Relaxation rate of a birth–death process with stimulated and spontaneous emission

A count n = 0, 1, 2, … rises by one at rate b(n) = 3(n + 1) (stimulated and spontaneous emission) and falls by one at rate d(n) = 2n + 0.05n(n − 1)(n − 2) (decay + three-body loss). Bound the generator's gap Δ, with no cut-off on n.

Bounds are rounded outwards (lower ones down, upper ones up), and the constant B in Hardy's inequality is rounded up. Percentages come from the printed bounds.

For any observable f, the differences f(n+1) − f(n) decay under a tridiagonal matrix whose row n is −d(n), a(n) = b(n) + d(n+1), −b(n+1). Constants drop out, so its lowest level is Δ. A positive trial vector with successive ratios v(n) gives Chen's Barta-type bound Δ ≥ inf κ(n), κ = a(n) − d(n)/v(n−1) − b(n+1)v(n).
With v = 1, κ = 0.15n² − 0.15n − 1, and runs −1, −1, −0.7, −0.1, 0.8, 2, …. Its least value is at n = 0, and gives no bound.

From π(n+1)/π(n) = b(n)/d(n+1), the equilibrium π runs 0.031, 0.046, 0.069, 0.098, 0.128, 0.148, 0.148, 0.127, 0.093, 0.058, 0.031, 0.014, 0.0057, 0.0020, …, with median 5. Hardy's inequality gives Δ ≥ 1/(4B), where B is the largest product of a tail's probability and the resistance Σ1/(πb) between it and the median. From the unrounded π, the largest on each side are 0.0306 × 17.5 for n ≤ 0 and 0.332 × 0.697 for n ≥ 7. So Δ ≥ 1/(4 × 0.536) ≥ 0.466.

To force κ ≥ x, take p(n) = b(n+1)v(n) from the pivots p(n) = a(n) − x − b(n)d(n)/p(n−1):
n | b | d | a | p at x = 1.42, rounded down | at 1.43, up
0 | 3 | 0 | 5 | 3.58 | 3.57
1 | 6 | 2 | 10 | 5.228 | 5.209
2 | 9 | 4 | 15.3 | 6.994 | 6.959
3 | 12 | 6.3 | 21.2 | 8.97 | 8.907
4 | 15 | 9.2 | 28 | 11.19 | 11.08
5 | 18 | 13 | 36 | 13.66 | 13.46
6 | 21 | 18 | 45.5 | 16.4 | 15.99
7 | 24 | 24.5 | 56.8 | 19.52 | 18.6
8 | 27 | 32.8 | 70.2 | 23.41 | 21.16
9 | 30 | 43.2 | 86 | 29.21 | 23.33
10 | 33 | 56 | 104.5 | 39.81 | 23.86
11 | 36 | 71.5 | 126 | – | 16.7
12 | 39 | 90 | 150.8 | – | −60.8
As p(10) ≥ b(11), continue with v = 1. Then κ(11 + j) − 1.42 ≥ 0.15j² + 3.15j + 14.08 ≥ 0, so Δ ≥ 1.42. The pivot −60.8 shows that a finite block has a level at or below 1.43, so Δ ≤ 1.43.

The same two tests, with x optimized:
pivots kept | tail v | Δ ≥ | Δ ≤ | width over the best upper bound | seconds
2 | 1 | none | 3.23 | – | 0.03
5 | 1 | 0.0653 | 1.82 | 123% | 0.03
7 | 1 | 1.05 | 1.57 | 36% | 0.04
9 | 1 | 1.382 | 1.464 | 5.7% | 0.03
11 | 1 | 1.4236 | 1.4342 | 0.74% | 0.03
14 | 1 | 1.42781 | 1.42806 | 0.018% | 0.03
16 | 1 | 1.42788 | 1.42790 | 0.0014% | 0.03

So 1.42788 ≤ Δ ≤ 1.42790, a width of 0.0014% of the upper bound. Hardy reaches 33% of that bound. The test function n has ⟨b⟩/Var n ≈ 19.05/6.715, about 1.99 times that bound (uncertified).